# Aronszajn's intermediate Hamiltonians, which keep a few squares of a positive perturbation: 7 electrons in 5 orbitals of CH₂=CH···F···NHCH₃ with F 1.43 Å from C2 and 2.48 Å from N

The reacting complex CH₂=CH···F···NHCH₃, with F 1.43 Å from C2 and 2.48 Å from N, in a straight line. Bond lengths in Å: N–C8 1.45. We keep 7 electrons in 5 localized ROHF/6-31G orbitals of the doublet, and freeze the other 34. Filled in the mean field: 1 = σ(N–C8), 2 = p′(F), 3 = p(F). Half filled: 4 = p(N). Empty: 5 = σ*(N–C8). The exchange integrals (pq|pq) listed below are rounded up, to keep the repulsion positive.

H = Σ h_pq E_pq + ½ Σ (pq|rs) (E_pq E_rs − δ_qr E_ps), where E_pq = a†_p↑ a_q↑ + a†_p↓ a_q↓. It is defined by these rounded integrals, in units of 5 millihartree, with h_pq = h_qp and (pq|rs) = (qp|rs) = (rs|pq). Any others are zero.
h11 = −564, h22 = −730, h33 = −732, h44 = −471, h55 = −358, h14 = −10, h15 = −49, h23 = −1, h24 = 2, h35 = 1, h45 = −1
(11|11) = 146, (11|22) = 37, (11|33) = 38, (11|44) = 109, (11|55) = 132, (22|22) = 177, (22|33) = 160, (22|44) = 43, (22|55) = 36, (33|33) = 178, (33|44) = 43, (33|55) = 37, (44|44) = 132, (44|55) = 104, (55|55) = 130
(14|14) = 9, (15|15) = 35, (23|23) = 9, (24|24) = 1, (35|35) = 1, (45|45) = 6
(11|15) = 10, (11|45) = 1, (22|14) = 2, (22|15) = 3, (22|24) = −1, (22|35) = −1, (33|14) = 2, (33|15) = 3, (33|24) = −1, (33|35) = −1, (44|14) = 2, (44|15) = 29, (44|45) = −1, (55|14) = −1, (55|15) = 6
(14|15) = 1, (14|45) = 6, (15|45) = −1

Proved bounds are rounded outwards, and the gaps between them come from the printed numbers. Means, estimates and other approximate numbers below are rounded one at a time, so a list of them can miss its exact total in the last digit, and one that shows as zero may just be small.

Let E be the lowest energy of 7 electrons in a doublet. The plan is to write H = B + V, where B's spectrum is known and V is positive, and then to keep just enough of V. We use the whole space to decide what to keep. But the proof needs V's action on only a few states, so it also works when there are infinitely many, provided that B has only finitely many levels, and no continuum, below E. Write n1 = E_11, T12 = E_12 + E_21 and so on.

## A trial state

H is small enough to diagonalize numerically, so we use the ground state and its energy to choose a short trial state, allowing up to nine configurations and 30 determinants in all. For an upper bound, mix these configurations, where |222↑0⟩ means a†_1↑ a†_1↓ a†_2↑ a†_2↓ a†_3↑ a†_3↓ a†_4↑ acting on the vacuum, and so on:
φ1 = |222↑0⟩
φ2 = |022↑2⟩
φ3 = |↑22↑↓⟩ − 2|↑22↓↑⟩ + |↓22↑↑⟩
The determinant |222↑0⟩ has the energy −2·564 − 2·730 − 2·732 − 471 + 146 + 177 + 178 + 4·37 + 4·38 + 2·109 + 4·160 + 2·43 + 2·43 − 9 − 2·9 − 1 = −2720. By the Slater–Condon rules, the lower triangle of ⟨φi|H + 2720|φj⟩ is
φ1: 0
φ2: 35, 379
φ3: −18, 18, 981
Take ψ = 100 φ1 − 9 φ2 + 2 φ3. Then ⟨ψ|H + 2720|ψ⟩ = −36225 and ⟨ψ|ψ⟩ = 10105, so E ≤ −2720 − 36225/10105 ≤ −2723.58.

## Choosing the solvable part

Taking V to be the whole repulsion would leave a lowest energy of about −4546, which is far too low. So put only the repulsion of the density's fluctuation into V. That is ½ Σ (pq|rs) δE_pq δE_rs, with each δE measured from its mean in φ1, and an exact Cholesky factorization shows that it is a sum of squares. What it leaves of H is
−2398 − 108 n1 − 32.5 n2 − 31 n3 − 23 n4 + 70 n5 − 0.5 T14 + T15 − T23 − 1.5 T24 − 2.5 T35
Squaring a_p ± a_q and its adjoint bounds each ±T_pq by n_p + n_q, by 4 − n_p − n_q, and so by 2. Use the first if φ1 has fewer than two electrons in p and q, the second if it has more, and otherwise 2. Putting those squares into V too leaves
B = −2417 − 107.5 n1 − 30 n2 − 30 n3 − 21 n4 + 70 n5

From here on, measure energies from −2720, so that the upper bound from ψ is −3.58. With the occupations written in a row, the lowest of B's 40 doublet levels are
−53 for 22210, −44 for 22120, −44 for 21220, 33.5 for 12220, 38 for 22201, 47 for 22111 (two states)
Each square that we keep will have rank one, so adding it to B can lift only one level past a given energy. So a tight bound needs a square for each level of B below E. If no level lies between E and the energy of ψ, that is three squares.

## Keeping one square

Since V = H − B is positive, the Cauchy–Schwarz inequality gives V ≥ V|ψ⟩⟨ψ|V/⟨ψ|V|ψ⟩. More generally, for several states u,
V ≥ Σ V|u_j⟩ (S⁻¹)_jk ⟨u_k|V, with S_jk = ⟨u_j|V|u_k⟩,
because the difference is (1 − R)† V (1 − R), for R = Σ |u_j⟩ (S⁻¹)_jk ⟨u_k|V. Call B plus the right-hand side H′. It acts on each u just as H does, so it is best to start with a good trial state.
For the normalized ψ, V has a mean of about 46.1, and Vψ has a length of about 57.2, with 74% of its weight on 22210 and 24% on 02212, leaving out any smaller parts.

The lowest levels of H′ are now about −44.00, −44.00 and −3.74. In its lowest state, the part of V that has been left out has a mean of about 167.88.

## The second square

Let w be the lowest state of H′, normalized, and V′ the part of V that is left out. Adding a state χ to the u raises the energy of w by ⟨χ|V′|w⟩²/⟨χ|V′|χ⟩, but the lowest level can't rise past the present second one. For each new square, we evaluate that formula for every configuration of up to six determinants that the u don't already span. The leading candidates are those in the top three, either by that formula or by their weight in w. Here are the leading candidates out of 40 configurations, with computed values.

|222↑0⟩: weight 0.001 in w, raises its energy by 0.01, new lowest level −44.00
|2↑220⟩: weight 0.999 in w, raises its energy by 167.88, new lowest level −44.00
2|↑↑22↓⟩ − |↑↓22↑⟩ − |↓↑22↑⟩: weight 0.000 in w, raises its energy by 3.84, new lowest level −44.00
|022↑2⟩: weight 0.000 in w, raises its energy by 0.01, new lowest level −44.00
|0↑222⟩: weight 0.000 in w, raises its energy by 6.55, new lowest level −44.00

Take χ1 = |2↑220⟩. For the normalized χ1, V has a mean of about 168.0, and Vχ1 has a length of about 174.5, with 93% of its weight on 21220, 4.0% on 01222 and 3.2% on 11221, leaving out any smaller parts.

The lowest levels of H′ are now about −44.00, −3.78 and 33.50. In its lowest state, the part of V that has been left out has a mean of about 165.99.

## The third square

|222↑0⟩: weight 0.000 in w, raises its energy by 0.00, new lowest level −44.00
|2220↑⟩: weight 0.000 in w, raises its energy by 0.00, new lowest level −44.00
|22↑20⟩: weight 1.000 in w, raises its energy by 165.99, new lowest level −3.78
2|↑2↑2↓⟩ − |↑2↓2↑⟩ − |↓2↑2↑⟩: weight 0.000 in w, raises its energy by 3.85, new lowest level −42.17
|02↑22⟩: weight 0.000 in w, raises its energy by 6.59, new lowest level −39.76

Take χ2 = |22↑20⟩. For the normalized χ2, V has a mean of about 166.0, and Vχ2 has a length of about 172.6, with 92% of its weight on 22120, 4.1% on 02122 and 3.2% on 12121, leaving out any smaller parts.

The lowest levels of H′ are now about −3.78, 33.50 and 38.00. In its lowest state, the part of V that has been left out has a mean of about 0.52.
The lowest level is now within about 12% of the upper bound, which is our rule for stopping.

## Proving the bound

Completing squares in two different orders shows that the number of levels of H′ below L is the number of levels of B below L, less the number of negative eigenvalues of the Weinstein–Aronszajn matrix
W_jk = S_jk + ⟨u_j|V (B − L)⁻¹ V|u_k⟩.
Take L = −3.78, which has three levels of B below it. With the states as written, and not normalized, the lower triangle of W is about
ψ: −362
χ1: −419, −523
χ2: −6.48, −7.30, −508
Gaussian elimination in exact arithmetic, on the unrounded matrix, gives pivots of about −362, −37 and −508, of which three are negative. So H′ has no level below L, and E ≥ −2720 − 3.78 = −2723.78.

## Result

So −2723.78 ≤ E ≤ −2723.58 is proved for this Hamiltonian. The window is 0.20 wide (about 1.0 millihartree), against the 3.58 by which the upper bound lies below the mean-field determinant. Diagonalizing in floating point gives E ≈ −2723.65, which isn't part of the proof.

# The same method for 7 electrons in 5 orbitals of CH₂=CH···F···NHCH₃ with F 1.56 Å from C2 and 1.97 Å from N

The reacting complex CH₂=CH···F···NHCH₃, with F 1.56 Å from C2 and 1.97 Å from N, in a straight line. Bond lengths in Å: N–C8 1.45. We keep 7 electrons in 5 localized ROHF/6-31G orbitals of the doublet, and freeze the other 34. Filled in the mean field: 1 = σ(N–C8), 2 = p′(F), 3 = p(F). Half filled: 4 = p(N). Empty: 5 = σ*(N–C8). The exchange integrals (pq|pq) listed below are rounded up, to keep the repulsion positive.

H = Σ h_pq E_pq + ½ Σ (pq|rs) (E_pq E_rs − δ_qr E_ps), where E_pq = a†_p↑ a_q↑ + a†_p↓ a_q↓. It is defined by these rounded integrals, in units of 5 millihartree, with h_pq = h_qp and (pq|rs) = (qp|rs) = (rs|pq). Any others are zero.
h11 = −593, h22 = −758, h33 = −758, h44 = −515, h55 = −385, h12 = −1, h13 = −1, h14 = −18, h15 = −56, h24 = 4, h25 = 2, h34 = −1, h35 = 4
(11|11) = 146, (11|22) = 46, (11|33) = 46, (11|44) = 108, (11|55) = 132, (22|22) = 178, (22|33) = 160, (22|44) = 56, (22|55) = 44, (33|33) = 178, (33|44) = 56, (33|55) = 44, (44|44) = 132, (44|55) = 104, (55|55) = 130
(13|13) = 1, (14|14) = 9, (15|15) = 34, (23|23) = 9, (24|24) = 1, (25|25) = 1, (35|35) = 1, (45|45) = 6
(11|13) = −1, (11|15) = 10, (11|24) = 1, (11|35) = 1, (11|45) = 1, (22|14) = 4, (22|15) = 5, (22|24) = −2, (22|25) = −1, (22|35) = −2, (33|14) = 4, (33|15) = 5, (33|24) = −2, (33|25) = −1, (33|35) = −2, (44|14) = 4, (44|15) = 29, (44|24) = 1, (44|45) = −2, (55|13) = −1, (55|14) = −1, (55|15) = 6, (55|24) = 1, (55|35) = 1
(14|15) = 2, (14|45) = 6, (15|45) = −3

Let E be the lowest energy of 7 electrons in a doublet.

## A trial state

H is small enough to diagonalize numerically, so we use the ground state and its energy to choose a short trial state, allowing up to nine configurations and 30 determinants in all. For an upper bound, mix these configurations, where |222↑0⟩ means a†_1↑ a†_1↓ a†_2↑ a†_2↓ a†_3↑ a†_3↓ a†_4↑ acting on the vacuum, and so on:
φ1 = |222↑0⟩
φ2 = |022↑2⟩
φ3 = |↑22↑↓⟩ − 2|↑22↓↑⟩ + |↓22↑↑⟩
φ4 = |↑2220⟩
φ5 = |↑2202⟩
The determinant |222↑0⟩ has the energy −2·593 − 2·758 − 2·758 − 515 + 146 + 178 + 178 + 4·46 + 4·46 + 2·108 + 4·160 + 2·56 + 2·56 − 2·1 − 9 − 2·9 − 1 = −2813. By the Slater–Condon rules, the lower triangle of ⟨φi|H + 2813|φj⟩ is
φ1: 0
φ2: 34, 377
φ3: −18, 18, 981
φ4: −2, 3, −9, 104
φ5: 3, −1, 3, 6, 287
Take ψ = 100 φ1 − 9 φ2 + 2 φ3 + 2 φ4 − φ5. Then ⟨ψ|H + 2813|ψ⟩ = −35518 and ⟨ψ|ψ⟩ = 10110, so E ≤ −2813 − 35518/10110 ≤ −2816.51.

## Choosing the solvable part

Taking V to be the whole repulsion would leave a lowest energy of about −4765, which is far too low. So put only the repulsion of the density's fluctuation into V. That is ½ Σ (pq|rs) δE_pq δE_rs, with each δE measured from its mean in φ1, and an exact Cholesky factorization shows that it is a sum of squares. What it leaves of H is
−2518 − 104 n1 − 28.5 n2 − 28.5 n3 − 17 n4 + 73 n5 − T12 − 2.5 T13 + 1.5 T14 + 2 T15 − 0.5 T24 − 1.5 T25 − T34 − 1.5 T35
Squaring a_p ± a_q and its adjoint bounds each ±T_pq by n_p + n_q, by 4 − n_p − n_q, and so by 2. Use the first if φ1 has fewer than two electrons in p and q, the second if it has more, and otherwise 2. Putting those squares into V too leaves
B = −2554 − 99 n1 − 27 n2 − 25 n3 − 14 n4 + 73 n5

From here on, measure energies from −2813, so that the upper bound from ψ is −3.51. With the occupations written in a row, the lowest of B's 40 doublet levels are
−57 for 22210, −46 for 22120, −44 for 21220, 28 for 12220, 30 for 22201, 41 for 22111 (two states)
Each square that we keep will have rank one, so adding it to B can lift only one level past a given energy. So a tight bound needs a square for each level of B below E. If no level lies between E and the energy of ψ, that is three squares.

## Keeping one square

For the normalized ψ, V has a mean of about 50.3, and Vψ has a length of about 59.7, with 79% of its weight on 22210 and 19% on 02212, leaving out any smaller parts.

The lowest levels of H′ are now about −46.01, −44.01 and −3.55. In its lowest state, the part of V that has been left out has a mean of about 158.89.

## The second square

Here are the leading candidates out of 40 configurations, with computed values.

|222↑0⟩: weight 0.001 in w, raises its energy by 0.02, new lowest level −45.99
|22↑20⟩: weight 0.999 in w, raises its energy by 158.89, new lowest level −44.01
|2↑220⟩: weight 0.000 in w, raises its energy by 0.00, new lowest level −46.01
2|↑2↑2↓⟩ − |↑2↓2↑⟩ − |↓2↑2↑⟩: weight 0.000 in w, raises its energy by 3.54, new lowest level −44.34
|02↑22⟩: weight 0.000 in w, raises its energy by 6.05, new lowest level −44.01

Take χ1 = |22↑20⟩. For the normalized χ1, V has a mean of about 159.0, and Vχ1 has a length of about 165.5, with 92% of its weight on 22120, 4.2% on 02122 and 3.2% on 12121, leaving out any smaller parts.

The lowest levels of H′ are now about −44.01, −3.58 and 28.03. In its lowest state, the part of V that has been left out has a mean of about 156.89.

## The third square

|222↑0⟩: weight 0.001 in w, raises its energy by 0.00, new lowest level −44.00
|2↑220⟩: weight 0.999 in w, raises its energy by 156.89, new lowest level −3.62
2|↑↑22↓⟩ − |↑↓22↑⟩ − |↓↑22↑⟩: weight 0.000 in w, raises its energy by 3.56, new lowest level −42.33
|022↑2⟩: weight 0.000 in w, raises its energy by 0.01, new lowest level −44.00
|0↑222⟩: weight 0.000 in w, raises its energy by 6.08, new lowest level −40.16

Take χ2 = |2↑220⟩. For the normalized χ2, V has a mean of about 157.0, and Vχ2 has a length of about 163.6, with 92% of its weight on 21220, 4.3% on 01222 and 3.3% on 11221, leaving out any smaller parts.

The lowest levels of H′ are now about −3.62, 28.02 and 30.00. In its lowest state, the part of V that has been left out has a mean of about 0.21.
The lowest level is now within about 12% of the upper bound, which is our rule for stopping.

## Proving the bound

Take L = −3.62, which has three levels of B below it. With the states as written, and not normalized, the lower triangle of W is about
ψ: −723.3
χ1: −394.8, −426.2
χ2: 376.7, 0.08198, −442.2
Gaussian elimination in exact arithmetic, on the unrounded matrix, gives pivots of about −723, −211 and −46, of which three are negative. So H′ has no level below L, and E ≥ −2813 − 3.62 = −2816.62.

## Result

So −2816.62 ≤ E ≤ −2816.51 is proved for this Hamiltonian. The window is 0.11 wide (about 0.55 millihartree), against the 3.51 by which the upper bound lies below the mean-field determinant. Diagonalizing in floating point gives E ≈ −2816.56, which isn't part of the proof.

# The same method for 7 electrons in 5 orbitals of CH₂=CH···F···NHCH₃ with F 1.74 Å from C2 and 1.69 Å from N

The reacting complex CH₂=CH···F···NHCH₃, with F 1.74 Å from C2 and 1.69 Å from N, in a straight line. Bond lengths in Å: N–C8 1.45. We keep 7 electrons in 5 localized ROHF/6-31G orbitals of the doublet, and freeze the other 34. Filled in the mean field: 1 = σ(N–C8), 2 = p′(F), 3 = p(F). Half filled: 4 = p(N). Empty: 5 = σ*(N–C8). The exchange integrals (pq|pq) listed below are rounded up, to keep the repulsion positive.

H = Σ h_pq E_pq + ½ Σ (pq|rs) (E_pq E_rs − δ_qr E_ps), where E_pq = a†_p↑ a_q↑ + a†_p↓ a_q↓. It is defined by these rounded integrals, in units of 5 millihartree, with h_pq = h_qp and (pq|rs) = (qp|rs) = (rs|pq). Any others are zero.
h11 = −612, h22 = −785, h33 = −784, h44 = −529, h55 = −400, h12 = −4, h13 = 4, h14 = −25, h15 = −60, h24 = 5, h25 = 5, h34 = 2, h35 = −6, h45 = 2
(11|11) = 147, (11|22) = 52, (11|33) = 52, (11|44) = 100, (11|55) = 132, (22|22) = 180, (22|33) = 162, (22|44) = 67, (22|55) = 50, (33|33) = 179, (33|44) = 67, (33|55) = 50, (44|44) = 114, (44|55) = 96, (55|55) = 130
(12|12) = 1, (13|13) = 1, (14|14) = 8, (15|15) = 34, (23|23) = 9, (24|24) = 2, (25|25) = 1, (34|34) = 2, (35|35) = 1, (45|45) = 6
(11|12) = −1, (11|13) = 1, (11|14) = 1, (11|15) = 11, (11|24) = 1, (11|25) = 1, (11|35) = −1, (11|45) = 2, (22|14) = 5, (22|15) = 6, (22|24) = −3, (22|25) = −3, (22|34) = −1, (22|35) = 3, (22|45) = −1, (33|14) = 5, (33|15) = 6, (33|24) = −3, (33|25) = −2, (33|34) = −1, (33|35) = 3, (33|45) = −1, (44|14) = 5, (44|15) = 26, (44|24) = 1, (44|45) = −2, (55|12) = −1, (55|13) = 1, (55|14) = −1, (55|15) = 6, (55|24) = 1, (55|25) = 1, (55|35) = −1, (55|45) = 1
(14|15) = 3, (14|45) = 5, (15|25) = −1, (15|45) = −4

Let E be the lowest energy of 7 electrons in a doublet.

## A trial state

H is small enough to diagonalize numerically, so we use the ground state and its energy to choose a short trial state, allowing up to nine configurations and 30 determinants in all. For an upper bound, mix these configurations, where |222↑0⟩ means a†_1↑ a†_1↓ a†_2↑ a†_2↓ a†_3↑ a†_3↓ a†_4↑ acting on the vacuum, and so on:
φ1 = |222↑0⟩
φ2 = |022↑2⟩
φ3 = |↑22↑↓⟩ − 2|↑22↓↑⟩ + |↓22↑↑⟩
φ4 = |↑2202⟩
φ5 = |0222↑⟩
φ6 = |↑2220⟩
The determinant |222↑0⟩ has the energy −2·612 − 2·785 − 2·784 − 529 + 147 + 180 + 179 + 4·52 + 4·52 + 2·100 + 4·162 + 2·67 + 2·67 − 2·1 − 2·1 − 8 − 2·9 − 2 − 2 = −2887. By the Slater–Condon rules, the lower triangle of ⟨φi|H + 2887|φj⟩ is
φ1: 0
φ2: 34, 385
φ3: −15, 15, 996
φ4: 4, −3, 3, 288
φ5: −3, 3, −9, −5, 306
φ6: −1, 4, −15, 6, 11, 108
Take ψ = 200 φ1 − 18 φ2 + 3 φ3 − 3 φ4 + 2 φ5 + 3 φ6. Then ⟨ψ|H + 2887|ψ⟩ = −135648 and ⟨ψ|ψ⟩ = 40400, so E ≤ −2887 − 135648/40400 ≤ −2890.35.

## Choosing the solvable part

Taking V to be the whole repulsion would leave a lowest energy of about −4929, which is far too low. So put only the repulsion of the density's fluctuation into V. That is ½ Σ (pq|rs) δE_pq δE_rs, with each δE measured from its mean in φ1, and an exact Cholesky factorization shows that it is a sum of squares. What it leaves of H is
−2601 − 105.5 n1 − 26.5 n2 − 27 n3 − 13 n4 + 74 n5 − 5 T12 + 5.5 T13 + T14 + T15 − 3 T24 − 2 T25 − 1.5 T34 + 3 T35 − T45
Squaring a_p ± a_q and its adjoint bounds each ±T_pq by n_p + n_q, by 4 − n_p − n_q, and so by 2. Use the first if φ1 has fewer than two electrons in p and q, the second if it has more, and otherwise 2. Putting those squares into V too leaves
B = −2677 − 94 n1 − 18.5 n2 − 20 n3 − 8.5 n4 + 73 n5

From here on, measure energies from −2887, so that the upper bound from ψ is −3.35. With the occupations written in a row, the lowest of B's 40 doublet levels are
−63.5 for 22210, −53.5 for 21220, −52 for 22120, 18 for 22201, 22 for 12220, 28 for 21211 (two states)
Each square that we keep will have rank one, so adding it to B can lift only one level past a given energy. So a tight bound needs a square for each level of B below E. If no level lies between E and the energy of ψ, that is three squares.

## Keeping one square

For the normalized ψ, V has a mean of about 57.1, and Vψ has a length of about 64.8, with 85% of its weight on 22210 and 14% on 02212, leaving out any smaller parts.

The lowest levels of H′ are now about −53.50, −52.00 and −3.47. In its lowest state, the part of V that has been left out has a mean of about 149.42.

## The second square

Here are the leading candidates out of 40 configurations, with computed values.

|222↑0⟩: weight 0.000 in w, raises its energy by 0.02, new lowest level −53.49
|22↑20⟩: weight 0.000 in w, raises its energy by 0.00, new lowest level −53.50
|2↑220⟩: weight 1.000 in w, raises its energy by 149.41, new lowest level −52.00
2|↑↑22↓⟩ − |↑↓22↑⟩ − |↓↑22↑⟩: weight 0.000 in w, raises its energy by 2.07, new lowest level −52.54
|0↑222⟩: weight 0.000 in w, raises its energy by 5.82, new lowest level −52.00

Take χ1 = |2↑220⟩. For the normalized χ1, V has a mean of about 149.5, and Vχ1 has a length of about 155.4, with 93% of its weight on 21220, 4.8% on 01222 and 2.1% on 11221, leaving out any smaller parts.

The lowest levels of H′ are now about −52.00, −3.50 and 18.04. In its lowest state, the part of V that has been left out has a mean of about 147.93.

## The third square

|222↑0⟩: weight 0.000 in w, raises its energy by 0.00, new lowest level −52.00
|22↑20⟩: weight 1.000 in w, raises its energy by 147.93, new lowest level −3.53
2|↑2↑2↓⟩ − |↑2↓2↑⟩ − |↓2↑2↑⟩: weight 0.000 in w, raises its energy by 2.09, new lowest level −51.03
|022↑2⟩: weight 0.000 in w, raises its energy by 0.00, new lowest level −52.00
|02↑22⟩: weight 0.000 in w, raises its energy by 5.87, new lowest level −48.36

Take χ2 = |22↑20⟩. For the normalized χ2, V has a mean of about 148.0, and Vχ2 has a length of about 153.9, with 92% of its weight on 22120, 4.9% on 02122 and 2.2% on 12121, leaving out any smaller parts.

The lowest levels of H′ are now about −3.53, 18.04 and 21.64. In its lowest state, the part of V that has been left out has a mean of about 0.51.
The lowest level is now within about 12% of the upper bound, which is our rule for stopping.

## Proving the bound

Take L = −3.53, which has three levels of B below it. With the states as written, and not normalized, the lower triangle of W is about
ψ: −2621
χ1: −649, −287
χ2: −556, −0.903, −294
Gaussian elimination in exact arithmetic, on the unrounded matrix, gives pivots of about −2621, −126 and −28, of which three are negative. So H′ has no level below L, and E ≥ −2887 − 3.53 = −2890.53.

## Result

So −2890.53 ≤ E ≤ −2890.35 is proved for this Hamiltonian. The window is 0.18 wide (about 0.90 millihartree), against the 3.35 by which the upper bound lies below the mean-field determinant. Diagonalizing in floating point gives E ≈ −2890.42, which isn't part of the proof.